21 + 6 unequal charges on the sphere S² with the logarithmic repulsion −ln r

27 classical particles lie on the unit sphere in ℝ³: 21 of kind A with charge q = 1 and 6 of kind B with charge q = 3. A pair at chord distance r has the energy qq′ times −ln r. Enclose the lowest total energy E₀.

Bounds are rounded outwards (lower ones down, upper ones up). Unless stated otherwise, gaps come from the printed bounds, and shares of the gap are rounded so that they add up.

With t = x·y = 1 − r²/2, two unit charges have f(t) = −½ ln(2 − 2t). The zonal polynomials of S² are P₁ = t, P₂ = (3t² − 1)/2, P₃ = (5t³ − 3t)/2, P₄ = (35t⁴ − 30t² + 3)/8, … By the addition theorem, Σ_ij z_i z_j P_k(t_ij) ≥ 0 for any weights z.

First take z = q. Then any h = Σ c_k P_k ≤ f with c₁, c₂, … ≥ 0 gives E₀ ≥ [1521c₀ − 75h(1)]/2, as Σq = 39 and Σq² = 75. That is the Delsarte–Yudin problem for M = 507/25 ≈ 20.28 equal particles. If their low multipoles vanished, a particle's partners would have Σ t^j = M⟨t^j⟩ − 1, with the uniform average ⟨t^j⟩, that is −1, 5.76, −1, 3.056, −1, 1.8971, … The best h of degree m touches f at the nodes t of their Gauss or Radau rule, with weights w, and proves 37.5 Σ w f. The table skips some m, and uses the unrounded t and w.
m | t (w) | f(t) | lower bound
1 | −0.052 (19.28) | −0.3719 | −268.9
2 | −1 (4.78), 0.260 (14.5) | −0.6931, −0.1958 | −230.7
3 | −0.606 (9.47), 0.483 (9.81) | −0.5833, −0.01693 | −213.4
4 | −1 (2.07), −0.346 (9.61), 0.578 (7.6) | −0.6931, −0.4952, 0.08477 | −208.03
5 | −0.800 (5.01), −0.104 (8.22), 0.638 (6.05) | −0.6404, −0.3961, 0.1617 | −205.67
7 | −0.976 (1.28), −0.632 (5.45), 0.014 (7.11), 0.659 (5.44) | −0.6871, −0.5915, −0.3396, 0.1920 | −205.10

A single h touches f at the same t for all pairs, whatever their charges. Instead give pairs of the kinds a and b their own h_ab = c_ab + Σ G_k[a, b] P_k ≤ f. If the matrices G_k are positive semidefinite, each multipole term T_k = ½ Σ_ij q_i q_j G_k[a_i, a_j] P_k(t_ij) is nonnegative, and E is a constant plus Σ_pairs qq′(f − h_ab) + Σ T_k. A certificate of degree 4, checked in interval arithmetic, is
h_AA = −0.23009 + 0.6665 P₁ + 0.2886 P₂ + 0.1399 P₃ + 0.0547 P₄
h_AB = −0.23385 + 0.6431 P₁ + 0.2587 P₂ + 0.107 P₃ + 0.032 P₄
h_BB = −0.24075 + 0.6206 P₁ + 0.232 P₂ + 0.0826 P₃ + 0.0188 P₄
The G_k pass an exact positivity test, with determinants 5.2×10⁻⁵, 3.0×10⁻⁵, 0.00011, 4.4×10⁻⁶. The constant is qq′c_ab for each pair, less ½q² Σ_k G_k[a, a] for each particle:
E₀ ≥ 210 × (−0.23009) + 378 × (−0.23385) + 135 × (−0.24075) − 10.5 × 1.1497 − 27 × 0.954 = −207.0453.

Semidefinite programs give the best certificates. The middle columns are the dual optimum's nearest shell with at least 0.05 partners, as t (partners), and are uncertified.
degree | A around A | A around B | B around B | lower bound | seconds
1 | −0.001 (20) | −0.057 (21) | −0.116 (5) | −268.6 | 0.08
2 | 0.33 (15.71) | 0.252 (14.95) | 0.166 (4.11) | −230.2 | 0.1
4 | 0.674 (8.72) | 0.554 (7) | 0.426 (2.85) | −207.02 | 0.1
6 | 0.788 (5.27) | 0.616 (5.9) | 0.443 (2.46) | −203.309 | 0.2
9 | 0.818 (3.62) | 0.662 (5.74) | 0.467 (1.47) | −202.4765 | 0.3
15 | 0.82 (3.16) | 0.666 (6.58) | 0.476 (0.69) | −202.4382 | 0.8
24 | 0.82 (2.85) | 0.666 (7.38) | 0.476 (0.11) | −202.4373 | 1.5

The best of 800 numerical descents (point group Cs) has its nearest pairs in these ranges (up to four in a row).
pairs | t (partners) | energy of all such pairs
A around A | 0.86 to 0.75 (3.9), 0.6 to 0.22 (4.76), 0.09 to −0.18 (3.71), −0.29 to −0.31 (0.76) | −46.21562
A around B | 0.69 to 0.62 (4.67), 0.33 to 0.08 (5.33), 0.002 to −0.09 (0.83), −0.2 to −0.51 (6.83) | −110.22366
B around B | 0.5 to 0.46 (2), −0.01 (0.67), −0.41 (0.33), −0.54 (0.67) | −45.94350
So −202.4373 ≤ E₀ ≤ −202.3827. Relative to the correlation energy (the 62.74 saved over random positions), the gap is 4.3% with a single h of degree 7, and with matrices 106% at degree 1, 44% at 2, 7.4% at 4, 1.5% at 6, 0.15% at 9, 0.088% at 15 and 0.087% at 24.

From unrounded values, the last gap comes from f − h on AA pairs (35%), f − h on AB pairs (14%), T₁₀ (9%), T₆ (8%) and other terms, each no larger (34% in all). In the degree-24 certificate, the top eigenvectors of G₁, G₂, …, times the charges, weight a B 2.84, 2.53, 2.09, 1.53, 0.9, 0.21, −0.49, −1.17 times as much as an A, against the charge ratio 3.